Order of two Bloch levels at k = (0, 0, 1) in a body-centred tetragonal lattice with space group I4/mmm

A particle in the infinite continuum has H = −∇² + V, with

V = 0.3 C₁ − 0.3 C₂ − 0.3 C₃
C₁ = cos 2z
C₂ = cos x cos z + cos y cos z
C₃ = cos x cos y

The coordinates are the phases bᵢ·r of the conventional cell's reciprocal basis, so ∇² = ∂x² + ∂y² + 0.25∂z², with energies in units of ħ²b₁²/2m. Reciprocal vectors G = (h, j, l) have integer entries with h + j + l even, and |G|² = h² + j² + 0.25l².

At Bloch vector k = (0, 0, 1), sector A is even under (x, y, z) → (−x, y, z) and (−y, −x, z), and odd under (x, y, −z). Sector B is even under (−x, y, z), (−y, −x, z) and (−x, −y, −z). Bound their lowest levels, E_A and E_B, and Δ = E_B − E_A.

Bounds are rounded outwards (lower ones down, upper ones up). Percentages, and bounds on Δ for this V, come from the printed numbers.

Term by term V ≥ −(0.3×1 + 0.3×2 + 0.3×1) = −1.2, and subdividing the cell proves V ≥ v = −0.751.

Sector A has symmetrized waves of kinetic energy 0.25, 2, 2.25, …, of which nine are needed.

function | kinetic energy t | mean square
f₁ = sin z | 0.25 | 1/2
f₂ = cos x sin 2z + cos y sin 2z | 2 | 1/2
f₃ = cos x cos y sin z | 2.25 | 1/8
f₄ = sin 3z | 2.25 | 1/2
f₅ = cos 2x sin z + cos 2y sin z | 4.25 | 1/2
f₆ = cos x cos y sin 3z | 4.25 | 1/8
f₇ = cos x sin 4z + cos y sin 4z | 5 | 1/2
f₈ = cos 2x cos y sin 2z + cos x cos 2y sin 2z | 6 | 1/4
f₉ = cos 2x sin 3z + cos 2y sin 3z | 6.25 | 1/2

C₁f₁ = −(1/2) f₁ + (1/2) f₄
C₂f₁ = (1/2) f₂
C₃f₁ = f₃
Vf₁ = −0.15 f₁ − 0.15 f₂ − 0.3 f₃ + 0.15 f₄
C₁f₂ = (1/2) f₇
C₂f₂ = (1/2) f₁ + f₃ + (1/2) f₄ + (1/4) f₅ + f₆ + (1/4) f₉
C₃f₂ = (1/2) f₂ + (1/2) f₈
Vf₂ = −0.15 f₁ − 0.15 f₂ − 0.3 f₃ − 0.15 f₄ − 0.075 f₅ − 0.3 f₆ + 0.15 f₇ − 0.15 f₈ − 0.075 f₉

So f₁ has energy θ = 0.25 − 0.15 = 0.1, and squared couplings (after normalization) w₂ = 0.15² = 0.0225, w₃ = 0.3²/4 = 0.0225 and w₄ = 0.15² = 0.0225. Orthogonal to f₁ and f₂, H ≥ t + v ≥ 2.25 − 0.751 = 1.499. So E = 0.0559 is a lower bound if the Schur complement of H − E on f₁ and f₂ is nonnegative. Each other function lowers that by at most the product of its couplings over t + v − E, which leaves 1/2 × [[a, b], [b, c]], with
a = 0.0441 − 0.045/1.4431 ≥ 0.01291
c = 1.7941 − 0.045/1.4431 − 0.028125/3.4431 − 0.0225/4.1931 − 0.01125/5.1931 − 0.005625/5.4431 ≥ 1.74618
b = −0.15
As a > 0 and ac ≥ b², E_A ≥ 0.0559. From above, f₁ + u f₂ has energy (0.1 − 0.3 u + 1.85 u²)/(1 + u²), and u = 0.085 gives E_A ≤ 0.0873.

Sector B starts at t = 0.25, 1, 2, …, of which seven are needed.

function | t | mean square
g₁ = cos z | 0.25 | 1/2
g₂ = cos x + cos y | 1 | 1
g₃ = cos x cos 2z + cos y cos 2z | 2 | 1/2
g₄ = cos x cos y cos z | 2.25 | 1/8
g₅ = cos 3z | 2.25 | 1/2
g₆ = cos 2x cos z + cos 2y cos z | 4.25 | 1/2
g₇ = cos 2x cos y + cos x cos 2y | 5 | 1/2

C₁g₁ = (1/2) g₁ + (1/2) g₅
C₂g₁ = (1/2) g₂ + (1/2) g₃
C₃g₁ = g₄
Vg₁ = 0.15 g₁ − 0.15 g₂ − 0.15 g₃ − 0.3 g₄ + 0.15 g₅
C₁g₂ = g₃
C₂g₂ = g₁ + 2 g₄ + (1/2) g₆
C₃g₂ = (1/2) g₂ + (1/2) g₇
Vg₂ = −0.3 g₁ − 0.15 g₂ + 0.3 g₃ − 0.6 g₄ − 0.15 g₆ − 0.15 g₇

Here θ = 0.25 + 0.15 = 0.4, and w₂ = 0.15²×2 = 0.045, w₃ = 0.15² = 0.0225, w₄ = 0.3²/4 = 0.0225 and w₅ = 0.15² = 0.0225. Keeping g₁ and g₂, with E = 0.257 below 2 − 0.751:
a = 0.143 − 0.0225/0.992 − 0.045/1.242 ≥ 0.084
c = 1.186 − 0.09/0.992 − 0.09/1.242 − 0.0225/3.242 − 0.0225/3.992 ≥ 1.0102
|b| = |−0.3 + 0.045/0.992 − 0.045/1.242| ≤ 0.2909
As a > 0 and ac ≥ b², E_B ≥ 0.257. From above, g₁ + u g₂ has energy (0.4 − 0.6 u + 1.7 u²)/(1 + 2 u²), and u = 0.28 gives E_B ≤ 0.316.

So far 0.1697 ≤ Δ ≤ 0.2601, which already puts A lower. Now let P project on a sector's n functions of least kinetic energy, listed above or not. Ritz's upper bound ignores the rest. Schur's lower bound keeps the couplings to them, but lowers V to −0.751 among them. Aronszajn's lowers W = V + 0.751 ≥ 0 to WP(PWP)⁻¹PW, and also bounds the second level, which Temple's inequality needs.

sector | n | Ritz (upper) | Schur | Aronszajn | Temple | (upper − best lower)/splitting | time
A | 1 | 0.100 | 0.050 | 0.053 | 0.043 | 22% | 5 ms
A | 4 | 0.06575 | 0.06542 | 0.06543 | 0.06492 | 0.15% | 4 ms
A | 10 | 0.0654691 | 0.0654632 | 0.0654633 | 0.0654429 | 0.0027% | 5 ms
A | 23 | 0.06546368 | 0.06546367 | 0.06546367 | 0.06546366 | 4.7×10⁻⁶% | 6 ms
B | 1 | 0.40 | 0.08 | 0.12 | −0.64 | 131% | 5 ms
B | 3 | 0.314 | 0.257 | 0.263 | 0.182 | 24% | 4 ms
B | 7 | 0.27982 | 0.27882 | 0.27886 | 0.27284 | 0.45% | 4 ms
B | 16 | 0.2789748 | 0.2789732 | 0.2789732 | 0.2789495 | 0.00075% | 4 ms

Hence 0.21350952 ≤ Δ ≤ 0.21351113, and A is lower. Among all the levels at this k (uncertified), E_A is band 1 and E_B is band 2.

First-order perturbation theory gives Δ = 0.3. Second order gives 0.1 − 0.0225/1.75 − 0.045/2 ≈ 0.064643 for A, which is provably too low, by about 0.38% of |Δ|. For B it gives 0.4 − 0.045/0.75 − 0.0225/1.75 − 0.045/2 ≈ 0.304643, which is provably too high, by about 12% of |Δ|.

With λV in place of V, the two unrounded second-order sums predict Δ ≈ 0.3 λ − 0.06 λ².

λ | predicted | certified Δ
−1 | −0.360 | [−0.339, −0.338]
0.25 | 0.0713 | [0.0708, 0.0709]
0.5 | 0.135 | [0.131, 0.132]
1 | 0.240 | [0.213, 0.214]
2 | 0.360 | [0.232, 0.233]
4 | 0.240 | [0.105, 0.106]